Densest packings on the pyrochlore lattice that avoid given separations

The infinite pyrochlore lattice has sites (0,0,0), (1,1,0), (1,0,1), (0,1,1), repeated with periods (2,2,0), (2,0,2) and (0,2,2), with metric R² = x² + y² + z². Each site has an occupation n = 0 or 1. Pairs fall into symmetry classes, and no two particles may form a pair of an excluded class.

class | R² | example | pairs per site
1 | 2 | (0,0,0) to (1,1,0) | 3
2 | 6 | (0,0,0) to (2,−1,1) | 6
4 | 10 | (0,0,0) to (−3,1,0) | 6
6 | 16 | (0,0,0) to (4,0,0) | 3
7′ | 18 | (0,0,0) to (3,3,0) | 3

Bound the greatest density θ of this hard-core gas, over all configurations, when the excluded classes are {1, 2, 4}, {1, 2, 4, 6} or {1, 2, 4, 6, 7′}.

An inequality that holds in every state of a small cluster can be averaged over all the cluster's symmetry images. That makes it a linear constraint on θ = ⟨n⟩ in any configuration, periodic or not. Below, a, b, c, … are the values on a cluster's sites, in order, and brackets give the classes of their pairs.

Excluding {1, 2, 4}.
On the pair a (0,0,0), b (1,1,0) [excluded], ⟨(1−a)(1−b)⟩ = 1 − 2θ ≥ 0. Hence θ ≤ 1/2.
On the equilateral triangle a (0,0,0), b (1,1,0), c (1,0,1) [all pairs excluded], only one particle fits, so 1 − 3θ ≥ 0. Hence θ ≤ 1/3.
On the regular tetrahedron a (0,0,0), b (1,1,0), c (1,0,1), d (0,1,1) [all pairs excluded], only one particle fits, so 1 − 4θ ≥ 0. Hence θ ≤ 1/4.
With particles only where x + y − z ≡ 2 mod 4 (4-site cell, space group R-3m), θ = 1/4 is attained.

Excluding {1, 2, 4, 6}.
On a (2,−2,0), b (0,0,0), c (4,0,0), d (1,1,0), e (2,2,0), f (2,−1,1), g (1,0,1), k (0,1,1), l (4,1,1), m (3,2,1), o (1,−1,2), p (2,0,2), r (3,1,2), add these lines, whose means follow the arrows:
  −(b + e + l + m + o + r) − 2(d + g + k) → −12θ
  dr + gm − (cp + fl) → 0, in a further class 3, with R² = 8
  do − ap → 0, in a further class 3′, with R² = 8
Over 50 allowed states the least sum is −2, so 1 − 6θ ≥ 0. Hence θ ≤ 1/6.
With particles only where x + y + 2z ≡ 0 mod 6 (12-site cell, space group C2/m), θ = 1/6 is attained.

Excluding {1, 2, 4, 6, 7′}.
On a (2,0,−2), b (0,2,−2), c (0,−1,−1), d (−1,0,−1), e (3,0,−1), f (2,1,−1), g (1,2,−1), k (0,3,−1), l (0,0,0), m (1,1,0), o (2,2,0), p (2,−1,1), r (1,0,1), s (0,1,1), t (−1,2,1), u (3,2,1), v (2,3,1), w (2,0,2), β (0,2,2), add:
  −3(a + b + c + d + e + k + p + t + u + v + w + β) − 6m → −42θ
  ak + au + be + bv + ct + cw + dp + dβ + ev + ku + pβ + tw − (as + br + co + do + es + ft + fβ + gp + gw + kr + lu + lv) → 0, in a further class 5, with R² = 14
Over 153 allowed states the least sum is −6, so 1 − 7θ ≥ 0. Hence θ ≤ 1/7.
With particles only where x + y − z ≡ 2 mod 8 (8-site cell, space group R-3m), θ = 1/8, which is 1/56 short.

excluded classes | sites in the largest cluster that the bound uses | upper bound | packing's density | gap relative to that density
{1, 2, 4} | 4 | 1/4 | 1/4 | 0
{1, 2, 4, 6} | 13 | 1/6 | 1/6 | 0
{1, 2, 4, 6, 7′} | 19 | 1/7 | 1/8 | 14%